Ising model on the stuffed kagome lattice, with J₁, J₁′, J₂, J₂′ and J₃″

The infinite stuffed kagome lattice consists of the integer points (x, y), of type A where x and y are both even and B elsewhere, with metric R² = x² + xy + y². Each site has a spin σ = ±1, and H = Σ J σᵢσⱼ, counting each pair once, with couplings labelled by symmetry class.

class | R² | example | pairs per site
1 | 1 | (0,0) to (1,0), A–B | 3/2
1′ | 1 | (1,0) to (0,1), B–B | 3/2
2 | 3 | (0,0) to (1,1), A–B | 3/2
2′ | 3 | (−1,0) to (0,1), B–B | 3/2
3″ | 4 | (−1,0) to (1,0), B–B, ends share 1 class-1 neighbour | 3/4

Bound the ground-state energy per site, E₀, for (J₁, J₁′, J₂, J₂′, J₃″) = (−4, 1, 1, 1, −1), (−8, 5, 1, 1, 1), (8, 3, −2, 2, 2), (4, 1, −1, −2, 1) and (10, 11, 8, 3, 10).

With spatial averages C = ⟨σᵢσⱼ⟩, the energy per site is E = (3/2)J₁C₁ + (3/2)J₁′C₁′ + (3/2)J₂C₂ + (3/2)J₂′C₂′ + (3/4)J₃″C₃″. An inequality that holds in every state of a small cluster can be averaged over all the cluster's symmetry images. That makes it a linear constraint on these moments in any configuration, periodic or not. Below, a, b, c, … are the values on a cluster's sites, in order, and brackets give the classes of their pairs. Each step adds a constraint that the last optimum violates, and minimizes E again. The steps were picked from a wider search, with the final certificate known.

For (−4, 1, 1, 1, −1), E = −6C₁ + (3/2)C₁′ + (3/2)C₂ + (3/2)C₂′ − (3/4)C₃″. Term by term, E ≥ −45/4 at the moments (C₁, C₁′, C₂, C₂′, C₃″) = (1, −1, −1, −1, 1).
On the triangle a (−1,0), b (0,0), c (0,1) [ab, bc in class 1; ac in 2′], ⟨(a−b+c)²⟩ = 3 − 4C₁ + 2C₂′ ≥ 1, as the sum is odd, so L₁ = 1 − 2C₁ + C₂′ ≥ 0. It was −2 at the last optimum; now linear programming gives E ≥ −33/4 at (1, −1, −1, 1, 1).
On the equilateral triangle a (0,0), b (1,0), c (0,1) [ab, ac in 1; bc in 1′], (b+c−a)² ≥ 1 gives L₂ = 1 − 2C₁ + C₁′ ≥ 0. It was −2; now E ≥ −21/4 at (1, 1, −1, 1, 1).
On (0,0), (1,0), (1,1) [ab in 1; bc in 1′; ac in 2], (a−b+c)² ≥ 1 gives L₃ = 1 − C₁ − C₁′ + C₂ ≥ 0. It was −2, but (1/3, −1/3, −1, −1/3, 1) still reaches −21/4.
On (2,0), (0,1), (1,2) [ab, ac in 2; bc in 2′], (a+b+c)² ≥ 1 gives L₄ = 1 + 2C₂ + C₂′ ≥ 0. It was −4/3; now E ≥ −9/2 at (1/2, 0, −1/2, 0, 1).
The certificate is E + 9/2 = (15/16)L₁ + (15/8)L₂ + (3/8)L₃ + (9/16)L₄ + (3/4)(1 − C₃″), in which no term is negative. From above, a search of periodic cells suggests σ = +1 only at (0,0), (1,0), (3,0), (0,1), (3,1), (0,3), (1,3), with periods (4,0), (0,4) (16-site 2×2 cell). Per cell 6 of 24, 12 of 24, 18 of 24, 12 of 24 and 0 of 12 pairs are antiparallel, which matches the optimum, so E₀ = −9/2.
Relative to the ordering energy (a uniformly random configuration’s energy minus this one’s), 9/2, the gap went 150%, 83%, 17%, 17%, 0, and dropping one constraint reopens it to 28% (L₁), 83% (L₂), 17% (L₃) or 17% (L₄). For general couplings the multipliers are (18J₂′ − 3J₁ − 6J₁′ − 9J₂)/16 on L₁, (6J₁′ + 3J₂ − 3J₁ − 6J₂′)/8 on L₂, (3J₂ − 3J₁ − 6J₁′ − 6J₂′)/8 on L₃, (3J₁ + 6J₁′ + 9J₂ + 6J₂′)/16 on L₄ and −3J₃″/4 on (1 − C₃″). Varying J₂ alone, the proof holds for 0 ≤ J₂ ≤ 8/3. Below 0 the structure is beaten by σ = +1 everywhere, with moments (1, 1, 1, 1, 1).

For (−8, 5, 1, 1, 1), E = −12C₁ + (15/2)C₁′ + (3/2)C₂ + (3/2)C₂′ + (3/4)C₃″. With L₁ to L₄, E ≥ −39/4 at (0, −1, 0, −1, −1).
On (1,0), (0,1), (1,1) [all pairs in class 1′], (a+b+c)² ≥ 1 gives L₅ = 1 + 3C₁′ ≥ 0. It was −2; now E ≥ −33/4 at (1/3, −1/3, −1/3, −1/3, −1).
On (−1,0), (0,0), (1,0) [ab, bc in 1; ac in 3″], (a−b+c)² ≥ 1 gives L₆ = 1 − 2C₁ + C₃″ ≥ 0. It was −2/3; now E ≥ −31/4 at (1/3, −1/3, −1/3, −1/3, −1/3).
On a (−1,0), b (0,0), c (1,0), d (−1,1), e (0,1) [ab, bc, bd, be in 1; ad, ce, de in 1′; ae, cd in 2′; ac in 3″], ⟨(a−b+c+d+e)²⟩ = 5 − 8C₁ + 6C₁′ + 4C₂′ + 2C₃″ ≥ 1, so L₇ = 2 − 4C₁ + 3C₁′ + 2C₂′ + C₃″ ≥ 0. It was −4/3; now E ≥ −29/4 at (1/3, −1/3, −2/3, 1/3, −1/3).
The certificate is E + 29/4 = (39/8)L₂ + (3/4)L₄ + (1/2)L₅ + (3/8)L₆ + (3/8)L₇. Take σ = −1 only at (0,0), (1,0), (0,1), (3,1), (0,2), (1,2), (0,3), (1,5), with periods (2,2), (4,−4) (16-site cell). Per cell 8 of 24, 16 of 24, 20 of 24, 8 of 24 and 8 of 12 pairs are antiparallel, which matches the optimum, so E₀ = −29/4.
Relative to the ordering energy, 29/4, the gap went 34%, 14%, 6.9%, 0, and dropping one constraint reopens it to 76% (L₂), 6.9% (L₄), 14% (L₅), 3.4% (L₆) or 6.9% (L₇). The simpler choice of σ = −1 only at (0,0), (0,1), (3,1), (0,2), (1,2), with periods (2,2), (−2,4) (12-site √3×√3 cell) has moments (1/3, −1/3, −1, 1, −1/3), so the certificate's nonzero term is L₇ = 4/3, and it lies (3/8)·(4/3) = 1/2 above the lower bound.

For (8, 3, −2, 2, 2), E = 12C₁ + (9/2)C₁′ − 3C₂ + 3C₂′ + (3/2)C₃″. With L₁ to L₇, E ≥ −21 at (−1, −1/3, 1, −1, −1).
On the sites of L₂, (a+b+c)² ≥ 1 gives L₈ = 1 + 2C₁ + C₁′ ≥ 0. It was −4/3; now E ≥ −15 at (−1, 1, 1, −1, −1).
On the sites of L₄, (b+c−a)² ≥ 1 gives L₉ = 1 − 2C₂ + C₂′ ≥ 0. It was −2; now E ≥ −12 at (−1, 1, 0, −1, −1).
On the sites of L₆, (a+b+c)² ≥ 1 gives L₁₀ = 1 + 2C₁ + C₃″ ≥ 0. It was −2; now E ≥ −9 at (−1, 1, 0, −1, 1).
On (1,−1), (−1,0), (0,1) [all pairs in class 2′], (a+b+c)² ≥ 1 gives L₁₁ = 1 + 3C₂′ ≥ 0. It was −2; now E ≥ −8 at (−1, 1, 1/3, −1/3, 1).
On the sites of L₁, (a+b+c)² ≥ 1 gives L₁₂ = 1 + 2C₁ + C₂′ ≥ 0. It was −4/3, but (−1/3, −1/3, 1/3, −1/3, −1/3) still reaches −8.
On the sites of L₇, ⟨(a+b+c+d+e)²⟩ = 5 + 8C₁ + 6C₁′ + 4C₂′ + 2C₃″ ≥ 1, so L₁₃ = 2 + 4C₁ + 3C₁′ + 2C₂′ + C₃″ ≥ 0. It was −4/3; now E ≥ −15/2 at (−1/2, 0, 1/2, 0, 0).
On the centred hexagon a (0,−1), b (1,−1), c (−1,0), d (0,0), e (1,0), f (−1,1), g (0,1) [ad, bd, cd, de, df, dg in 1; ab, ac, be, cf, eg, fg in 1′; ae, af, bc, bg, cg, ef in 2′; ag, bf, ce in 3″], ⟨(a+b+c+3d+e+f+g)²⟩ = 15 + 36C₁ + 12C₁′ + 12C₂′ + 6C₃″ ≥ 1, so L₁₄ = 7 + 18C₁ + 6C₁′ + 6C₂′ + 3C₃″ ≥ 0. It was −2; now E ≥ −7 at (−2/3, 1/3, 2/3, 1/3, 1/3).
The certificate is E + 7 = 3L₈ + (3/2)L₉ + (3/4)L₁₀ + (1/4)L₁₄. Take σ = −1 only at (0,0), (2,0), (1,1), (3,1), (1,2), (0,3), (1,4), (0,5), with periods (2,2), (4,−4) (16-site cell). Per cell 16 of 24, 16 of 24, 4 of 24, 8 of 24 and 8 of 12 pairs are antiparallel, and the moments are (−1/3, −1/3, 2/3, 1/3, −1/3), so E₀ = −7.
Relative to the ordering energy, 7, the gap went 200%, 114%, 71%, 29%, 14%, 14%, 7.1%, 0, and dropping one constraint reopens it to 33% (L₈), 14% (L₉), 14% (L₁₀) or 7.1% (L₁₄). The simpler choice of σ = −1 only where x − y ≡ 0 mod 3 (12-site √3×√3 cell) has moments (−1/3, −1/3, 1, 1, −1/3), so the certificate's nonzero term is L₁₄ = 4, and it lies (1/4)·4 = 1 above the lower bound.

For (4, 1, −1, −2, 1), E = 6C₁ + (3/2)C₁′ − (3/2)C₂ − 3C₂′ + (3/4)C₃″. With L₁ to L₁₄, E ≥ −33/4 at (−1, 1, 1, 1, 1).
On the sites of L₃, (a+b−c)² ≥ 1 gives L₁₅ = 1 + C₁ − C₁′ − C₂ ≥ 0. It was −2; now E ≥ −29/4 at (−1/3, −1/3, 1, 1, −1/3).
The certificate is E + 29/4 = 2L₈ + (3/4)L₁₀ + (1/2)L₁₅ + (1 − C₂) + 3(1 − C₂′). Take σ = −1 only where x − y ≡ 0 mod 3 (12-site √3×√3 cell). Per cell 12 of 18, 12 of 18, 0 of 18, 0 of 18 and 6 of 9 pairs are antiparallel, which matches the optimum, so E₀ = −29/4.
Relative to the ordering energy, 29/4, the gap went 14%, 0, and dropping one constraint reopens it to 14% (L₈), 6.9% (L₁₀) or 14% (L₁₅). As C₁ = −1/3 + (1/3)L₈ + (1/3)L₁₅ − (1/3)(1 − C₂), any configuration within ε of E₀ has −1/3 − (1/3)ε ≤ C₁ ≤ −1/3 + (2/3)ε.

For (10, 11, 8, 3, 10), E = 15C₁ + (33/2)C₁′ + 12C₂ + (9/2)C₂′ + (15/2)C₃″. With L₁ to L₁₅, E ≥ −41/2 at (−1/3, −1/3, −1, 1, −1/3).
On the sites of L₃, (a+b+c)² ≥ 1 gives L₁₆ = 1 + C₁ + C₁′ + C₂ ≥ 0. It was −2/3; now E ≥ −39/2 at (0, −1/3, −2/3, 1/3, −1).
On a (1,0), b (2,0), c (3,0), d (0,1), e (3,1), f (0,2), g (2,2), k (0,3), l (1,3), add these lines, whose means follow the arrows:
  ab + bc + df + eg + fk + gl → 6C₁
  ad + ce + kl → 3C₁′
  af + bd + be + cg + fl + gk → 6C₂
  ac + dk + el → 3C₃″
Over 2⁹ states the least sum is −6, so L₁₇ = 2 + 2C₁ + C₁′ + 2C₂ + C₃″ ≥ 0. It was −2/3; now E ≥ −103/6 at (0, −1/3, −4/9, −1/9, −7/9).
On the sites of L₁₄, ⟨(a+b+c+d+e+f+g)²⟩ = 7 + 12C₁ + 12C₁′ + 12C₂′ + 6C₃″ ≥ 1, so L₁₈ = 1 + 2C₁ + 2C₁′ + 2C₂′ + C₃″ ≥ 0. It was −2/3; now E ≥ −95/6 at (−1/9, −1/3, −5/9, 1/9, −1/3).
On a (1,−1), b (2,−1), c (0,0), d (1,0), e (2,0), f (−1,1), g (0,1), k (1,1), l (2,1), m (−1,2), o (0,2), p (1,2), add:
  ac + be + cd + cf + cg + de + ek + el + go + ko + mo + op → 12C₁
  3(ab + ad + bd + fg + fm + gm + kl + kp + lp) + dg + dk + gk → 30C₁′
  2(ae + bc + cm + ep + fo + lo) → 12C₂
  ag + bk + df + dl + gp + km → 6C₂′
  2(af + bl + mp) → 6C₃″
Over 2¹² states the least sum is −18, so L₁₉ = 3 + 2C₁ + 5C₁′ + 2C₂ + C₂′ + C₃″ ≥ 0. It was −2/9; now E ≥ −31/2 at (−1/3, −1/3, −1/3, 1/3, −1/3).
The certificate is E + 31/2 = (1/2)L₅ + (9/2)L₁₇ + (3/2)L₁₈ + (3/2)L₁₉. Take σ = −1 only at (1,0), (0,1), (1,2), (1,3), with periods (2,0), (−2,4) (8-site cell). Per cell 8 of 12, 8 of 12, 8 of 12, 4 of 12 and 4 of 6 pairs are antiparallel, which matches the optimum, so E₀ = −31/2.
Relative to the ordering energy, 31/2, the gap went 32%, 26%, 11%, 2.2%, 0, and dropping one constraint reopens it to 14% (L₁₇), 6.5% (L₁₈) or 2.2% (L₁₉). Dropping just L₅ costs nothing. For general couplings the multipliers are (5J₁ + 2J₁′ − 7J₂ − 8J₂′ + J₃″)/4 on L₅, (3J₁ − 3J₃″)/2 on L₁₆, (3J₁ − 3J₂ − 6J₂′ + 3J₃″)/4 on L₁₇, (3J₁ − 3J₂)/4 on L₁₈ and (3J₂ + 3J₂′ − 3J₁)/2 on L₁₉. Varying J₂′ alone, the proof holds for 2 ≤ J₂′ ≤ 13/4.

The searches whose results were kept took 0.8 s.